The order of the low levels of LiHeH⁴⁺ (isosceles triangle with apex angle 30°, R = 1.25 bohr)

Two electrons move in the continuum around fixed nuclei: Li and He are each a distance R from H, at an angle of 30°, where R = 1.25. In atomic units Ĥ = h₁ + h₂ + 1/r₁₂, with h = −∇²/2 − 3/r_Li − 1/r_H − 2/r_He. Energies omit the nuclear repulsion, 6/0.647 + 2/1.25 + 3/1.25 ≈ 13.27. The point group is Cs, with Li at (0.34, 0, 0), H at (−0.65, −0.77, 0) and He at (−0.18, 0.39, 0). Levels are numbered 1¹A′, 2¹A′, … in each sector. How much of their order can be proved?

Bounds are rounded outwards (lower ones down, upper ones up). Gaps come from the printed numbers.

The states of h below −1.4 are counted by the eigenvalues above 1 of its Birman–Schwinger kernel. Expanding that in 1518 Sturmians, with a bound on the rest, shows that eigenvalue number 15 is at most 0.925, so there are only 14: 10×a′ + 4×a″. Gaussian orbitals |i⟩ approximate those, and 7×a′ + 3×a″ more allow for correlation. Bounds on their residuals prove h ≥ Σ eᵢ|i⟩⟨i| − 1.4(1 − P), where P projects on all 24. These are the main ones used below, with their radius about the centre of charge, their mean inverse distance from each kind of centre (which shows where they sit) and their e:

orbital | √⟨r²⟩ | ⟨1/r_Li⟩ | ⟨1/r_H⟩ | ⟨1/r_He⟩ | e
1a′ | 0.572 | 2.93 | 0.83 | 1.96 | −8.638
2a′ | 0.902 | 1.63 | 0.79 | 1.89 | −4.646
3a′ | 1.13 | 1.04 | 1.42 | 1.03 | −3.971
1a″ | 1.18 | 1.09 | 0.72 | 1.03 | −3.498
4a′ | 1.6 | 0.98 | 0.57 | 0.85 | −3.012

Without repulsion a configuration has its bare energy, the sum of its e. A state with an electron outside P is only known to lie above −8.638 − 1.4 = −10.038, a ceiling on every bound from these orbitals. Bazley's projection restores part of the repulsion: by Cauchy–Schwarz, 1/r₁₂ is at least the operator that is (Q r₁₂ Q)⁻¹ on a set Q of configurations and 0 elsewhere, so that replacement lowers every level. Here Q holds all 576 products, and the true Ĥ in the same space gives upper bounds (11 s). Each gap is relative to the level's distance below the one-electron ion at −8.637.

level | leading configuration (uncertified) | its bare energy | lower | upper | gap
1¹A′ | (1a′)² 98% | −8.638 − 8.638 = −17.276 | −15.567 | −15.437 | 1.9%
1³A′ | 1a′ 2a′ 98% | −8.638 − 4.646 = −13.284 | −12.260 | −12.237 | 0.64%
2¹A′ | 1a′ 2a′ 91% | −8.638 − 4.646 = −13.284 | −11.886 | −11.784 | 3.2%
2³A′ | 1a′ 3a′ 98% | −8.638 − 3.971 = −12.609 | −11.747 | −11.729 | 0.58%
3¹A′ | 1a′ 3a′ 92% | −8.638 − 3.971 = −12.609 | −11.618 | −11.568 | 1.7%
1³A″ | 1a′ 1a″ 98% | −8.638 − 3.498 = −12.136 | −11.251 | −11.232 | 0.73%
1¹A″ | 1a′ 1a″ 95% | −8.638 − 3.498 = −12.136 | −11.132 | −11.084 | 2.0%
3³A′ | 1a′ 4a′ 97% | −8.638 − 3.012 = −11.650 | −10.916 | −10.901 | 0.66%
4¹A′ | 1a′ 4a′ 93% | −8.638 − 3.012 = −11.650 | −10.819 | −10.772 | 2.2%

The same calculation puts every other level at −10.205 or above, so exactly 5·1 + 4·3 = 17 states lie lower, counting each level's spin and spatial degeneracy. The proved order is 1¹A′ < 1³A′ < 2¹A′ < 2³A′ < 3¹A′ < 1³A″ < 1¹A″ < 3³A′ < 4¹A′.

Separate Temple–Lehmann bounds with correlated Gaussians narrow 1¹A′ to [−15.4459845, −15.4459535], 1³A′ to [−12.24164, −12.24049], 2¹A′ to [−11.8057, −11.7985], 3¹A′ to [−11.5846, −11.5750], 1³A″ to [−11.236278, −11.235784] and 4¹A′ to [−10.799, −10.782].

Where one configuration makes up at least half of both a triplet and a singlet of the same symmetry, the best of these enclosures test Hund's rule. The means are those of the pure configuration in each spin:

configuration | levels | ⟨r₁₂⟩ | ⟨1/r₁₂⟩ | singlet − triplet | lower level
1a′ 2a′ | 1³A′, 2¹A′ | 1.08, 0.849 | 1.08, 1.64 | [0.43479, 0.44314] | triplet
1a′ 3a′ | 2³A′, 3¹A′ | 1.28, 1.17 | 0.910, 1.12 | [0.1444, 0.1720] | triplet
1a′ 1a″ | 1³A″, 1¹A″ | 1.25, 1.13 | 0.942, 1.16 | [0.103784, 0.152278] | triplet
1a′ 4a′ | 3³A′, 4¹A′ | 1.51, 1.47 | 0.777, 0.949 | [0.102, 0.134] | triplet